Enclosing the natural occupation numbers of GeCl

GeCl has a bond of 2.20 Å, with z pointing from Ge to Cl. Ĥ is the Coulomb Hamiltonian of 11 electrons (38 more are frozen) in 8 orbitals: 10σ² 11σ² 5π⁴ 12σ² 6π¹ of Hartree–Fock (ROHF) in cc-pVTZ, and the 2 virtual combinations closest to the STO-3G space. Its rounded integrals define a finite-basis problem, not the continuum one. Energies are in mEh, with totals counted from E(ROHF) = −2534.942 Eh. The spin-averaged Fock levels are 10σ −1073 (92% on Cl), 11σ −627 (62% on Ge), 5π −466/−463, 12σ −429 (55% on Ge), 6π −112/69 and 13σ 238 (74% on Ge). Percentages are uncertified weights of orbitals on atoms and, below, of vectors in excitations i → a of the ROHF determinant (only the largest are listed).

ψ is the lowest of 252 ²B₁ states (in C₂v), and n₁ ≥ … ≥ n₈ are the eigenvalues of its spin-summed one-electron density matrix. Given sharp floors L under its energy and β under the next level, bound them from the energies E and occupations of trial states φ: configuration interaction truncated by excitation rank. Bounds are rounded outwards. Widths are taken from the printed bounds; other table entries, intermediate steps and diagnostics use unrounded values.

As an exception, sums of occupations come from their rounded bounds. The margin (±) from Weyl's inequality is rounded up.

The second ²B₁ level (89% 5π → 6π), rounded down, is β = 217. A verified Cholesky factorization of Ĥ − β plus a rank-one term proves that only ψ lies below it (this step needs the whole matrix, and is not timed below). A converged Temple bound gives L ≈ −27.4631. By Eckart, the angle between φ and ψ has sin²θ ≤ (E − L)/(β − L). Half of any orbital's occupation is a probability, sin²α, and no measurement separates two states by more than their angle, so α moves by at most θ. By min–max this holds for each n_k.

CISD lies 1.0254 above L, so θ ≤ arcsin √(1.0254/244.463) ≈ 0.06482. Its n₇ = 0.0352 has α = 0.1331, so ψ's lies between 2 sin²(0.1331 − θ) and 2 sin²(0.1331 + θ), in [0.009, 0.078]. Its n₅ = 1.9611 has α = 1.4309, so ψ's lies between 2 sin²(1.4309 − θ) and 2 sin²(1.4309 + θ), in [1.917, 1.989]. Weyl's inequality with the trace distance gives only n₇ = 0.0352 ± 0.130, which does not even prove it positive. The last column divides by the uncertified true n₇ = 0.0382.
φ | dimension | ms to find φ | E − L | θ ≤ | true θ (uncertified) | n₅ of φ | of ψ | n₇ of φ | of ψ | width/n₇
ROHF | 1 | <0.1 | 27.5 | 0.342 | 0.19 | 2 | [1.775, 2] | 0 | [0, 0.225] | 5.9
CIS | 10 | 0.2 | 26.9 | 0.339 | 0.18 | 1.9991 | [1.752, 2] | 0.0009 | [0, 0.248] | 6.5
CISD | 57 | 0.3 | 1.03 | 0.0649 | 0.028 | 1.9611 | [1.917, 1.989] | 0.0352 | [0.009, 0.078] | 1.8
CISDT | 152 | 1 | 0.241 | 0.0315 | 0.012 | 1.9603 | [1.940, 1.976] | 0.0371 | [0.022, 0.056] | 0.89
CISDTQ | 234 | 2 | 0.00266 | 0.00330 | 0.0011 | 1.9592 | [1.9572, 1.9611] | 0.0382 | [0.0364, 0.0401] | 0.097

With CISDTQ's θ ≤ 0.00330:
occupation | φ's natural orbital | in φ | α | in ψ
n₁ | 93% 10σ | 1.9998 | 1.5598 | [1.99959, 1.99989]
n₂ | 100% 5π | 1.9973 | 1.5337 | [1.99674, 1.99773]
n₃ | 100% 5π | 1.9926 | 1.5101 | [1.9918, 1.9935]
n₄ | 67% 11σ | 1.9858 | 1.4864 | [1.9846, 1.9869]
n₅ | 72% 12σ | 1.9592 | 1.4274 | [1.9572, 1.9611]
n₆ | 100% 6π | 1.0025 | 0.7867 | [0.995, 1.010]
n₇ | 100% 6π | 0.0382 | 0.1386 | [0.0364, 0.0401]
n₈ | 100% 13σ | 0.0247 | 0.1113 | [0.0232, 0.0262]

The weak occupations, from n₇ on, add up to [0.0596, 0.0663], while 11 less the others gives [0.050, 0.076]. Between 0.02 and 1.98, a common rule for choosing active orbitals, lie n₅ to n₈, and provably no others. Lowering L by 0.1 would widen n₇ to [0.027, 0.051], by 1 to [0.011, 0.081] and by 10 to [0, 0.221].

Varying Ge–Cl, with new orbitals, CISDTQ gives:
Ge–Cl | E − L | β − L | θ ≤ | n₅ of φ | of ψ | n₇ of φ | of ψ
1.90 Å | 0.00231 | 299 | 0.00278 | 1.9641 (12σ) | [1.9625, 1.9656] | 0.0365 (6π) | [0.0350, 0.0381]
2.20 Å | 0.00266 | 244 | 0.00330 | 1.9592 (12σ) | [1.9572, 1.9611] | 0.0382 (6π) | [0.0364, 0.0401]
2.60 Å | 0.00358 | 186 | 0.00440 | 1.9533 (11σ) | [1.9506, 1.9560] | 0.0381 (6π) | [0.0357, 0.0406]
3.00 Å | 0.00302 | 142 | 0.00461 | 1.9496 (11σ) | [1.9466, 1.9525] | 0.0456 (13σ) | [0.0429, 0.0485]
3.50 Å | 0.00142 | 107 | 0.00365 | 1.9477 (11σ) | [1.9453, 1.9501] | 0.0489 (13σ) | [0.0467, 0.0513]